Order of two Bloch levels at Γ in a tetragonal lattice with space group P4₂/nbc

A particle in the infinite continuum has H = −∇² + V, with

V = 0.4 C₁ − 0.8 C₂
C₁ = cos 2x cos z − cos 2y cos z
C₂ = sin 2x cos y sin z + cos x sin 2y sin z

The coordinates are the phases bᵢ·r of the cell's reciprocal basis, so ∇² = ∂x² + ∂y² + 0.75∂z², with energies in units of ħ²b₁²/2m. Reciprocal vectors G = (h, j, l) have integer entries, and |G|² = h² + j² + 0.75l².

At Bloch vector k = (0, 0, 0), sector A is even under (x, y, z) → (−x, y + π, z) and (−y, x + π, −z + π), and odd under (y + π, x + π, z + π). Sector B is even under (−x, y + π, z) and (x + π, y + π, −z), and odd under (−y, −x, z + π). Bound their lowest levels, E_A and E_B, and Δ = E_B − E_A.

Bounds are rounded outwards (lower ones down, upper ones up), and each term in a sum's upper bound is rounded up. Percentages, and bounds on Δ for this V, come from the printed numbers.

Term by term V ≥ −(0.4×2 + 0.8×2) = −2.4, and subdividing the cell proves V ≥ v = −1.24.

Sector A has symmetrized waves of kinetic energy 0.75, 2.75, 4.75, …, of which four are needed.

function | kinetic energy t | mean square
f₁ = sin z | 0.75 | 1/2
f₂ = sin 2x cos y + cos x sin 2y | 5 | 1/2
f₃ = cos 2x sin 2z − cos 2y sin 2z | 7 | 1/2
f₄ = sin 2x cos y cos 2z + cos x sin 2y cos 2z | 8 | 1/4

C₁f₁ = (1/2) f₃
C₂f₁ = (1/2) f₂ − (1/2) f₄
Vf₁ = −0.4 f₂ + 0.2 f₃ + 0.4 f₄

So f₁ has energy θ = 0.75, and squared couplings (after normalization) w₂ = 0.4² = 0.16, w₃ = 0.2² = 0.04 and w₄ = 0.4²/2 = 0.08. Orthogonal to f₁, H ≥ t + v ≥ 2.75 − 1.24 = 1.51. By the Schur complement, any E below 1.51 with Σ w/(t + v − E) ≤ θ − E is a lower bound. At E = 0.677 the sum is 0.16/3.083 + 0.04/5.083 + 0.08/6.083 ≤ 0.0519 + 0.0079 + 0.0132 = 0.0730, and θ − E = 0.073, so E_A ≥ 0.677. Temple's inequality, with variance Σw = 0.28 and the second level at least 1.51, gives 0.75 − 0.28/0.76 ≥ 0.381. V averages 0 in f₂, so f₁ + u f₂ has energy (0.75 − 0.8 u + 5 u²)/(1 + u²), and u = 0.093 gives E_A ≤ 0.713.

Sector B starts at t = 0.75, 2.75, 4, …, of which four are needed.

function | t | mean square
g₁ = cos z | 0.75 | 1/2
g₂ = cos 2x − cos 2y | 4 | 1
g₃ = cos 2x cos 2z − cos 2y cos 2z | 7 | 1/2
g₄ = sin 2x cos y sin 2z + cos x sin 2y sin 2z | 8 | 1/4

C₁g₁ = (1/2) g₂ + (1/2) g₃
C₂g₁ = (1/2) g₄
Vg₁ = 0.2 g₂ + 0.2 g₃ − 0.4 g₄

Here θ = 0.75, and w₂ = 0.2²×2 = 0.08, w₃ = 0.2² = 0.04 and w₄ = 0.4²/2 = 0.08. E must stay below 2.75 − 1.24 = 1.51. At E = 0.69 the sum is 0.08/2.07 + 0.04/5.07 + 0.08/6.07 ≤ 0.0387 + 0.0079 + 0.0132 = 0.0598, and θ − E = 0.06, so E_B ≥ 0.69. Temple's inequality, with variance Σw = 0.2, gives 0.75 − 0.2/0.76 ≥ 0.486. V averages 0 in g₂, so g₁ + u g₂ has energy (0.75 + 0.8 u + 8 u²)/(1 + 2 u²), and u = −0.061 gives E_B ≤ 0.726.

So far −0.023 ≤ Δ ≤ 0.049, which leaves the order open. Now let P project on a sector's n functions of least kinetic energy, listed above or not. Ritz's upper bound ignores the rest. Schur's lower bound keeps the couplings to them, but lowers V to −1.24 among them. Aronszajn's lowers W = V + 1.24 ≥ 0 to WP(PWP)⁻¹PW, and also bounds the second level, which Temple's inequality needs.

sector | n | Ritz (upper) | Schur | Aronszajn | Temple | (upper − best lower)/splitting | time
A | 1 | 0.750 | 0.677 | 0.681 | 0.381 | 520% | 4 ms
A | 3 | 0.750 | 0.676 | 0.681 | 0.607 | 520% | 4 ms
A | 7 | 0.707 | 0.692 | 0.693 | 0.665 | 105% | 5 ms
A | 16 | 0.69492 | 0.69480 | 0.69480 | 0.69398 | 0.90% | 5 ms
A | 37 | 0.6948150 | 0.6948128 | 0.6948128 | 0.6947902 | 0.017% | 8 ms
A | 83 | 0.69481298 | 0.69481297 | 0.69481296 | 0.69481287 | 7.5×10⁻⁵% | 18 ms
B | 1 | 0.750 | 0.690 | 0.692 | 0.486 | 437% | 3 ms
B | 3 | 0.726 | 0.704 | 0.704 | 0.665 | 166% | 3 ms
B | 7 | 0.720 | 0.705 | 0.706 | 0.679 | 105% | 5 ms
B | 16 | 0.708131 | 0.708083 | 0.708083 | 0.707744 | 0.36% | 5 ms
B | 36 | 0.7080918 | 0.7080865 | 0.7080865 | 0.7080341 | 0.040% | 7 ms
B | 80 | 0.70808681 | 0.70808680 | 0.70808680 | 0.70808675 | 7.5×10⁻⁵% | 16 ms

Hence 0.01327382 ≤ Δ ≤ 0.01327384, and A is lower. Among all the levels at this k (uncertified), E_A is band 2 and E_B is band 3.

First-order perturbation theory gives Δ = 0, missing the splitting. Second order gives 0.75 − 0.16/4.25 − 0.04/6.25 − 0.08/7.25 ≈ 0.694918 for A, which is provably too high, by about 0.79% of |Δ|. For B it gives 0.75 − 0.08/3.25 − 0.04/6.25 − 0.08/7.25 ≈ 0.707950, which is provably too low, by about 1.0% of |Δ|.

By Hellmann–Feynman, ⟨C⟩ is a level's slope in that term's amplitude. Every term has mean 0 in f₁ and g₁. The means in the converged states are uncertified, and the last column is proved.

term | mean in state A | in state B | Δ without the term
C₁ | −0.03 | −0.15 | [0.0377, 0.0378]
C₂ | 0.12 | 0.03 | [−0.0245, −0.0244]

Removing C₂ reverses the order.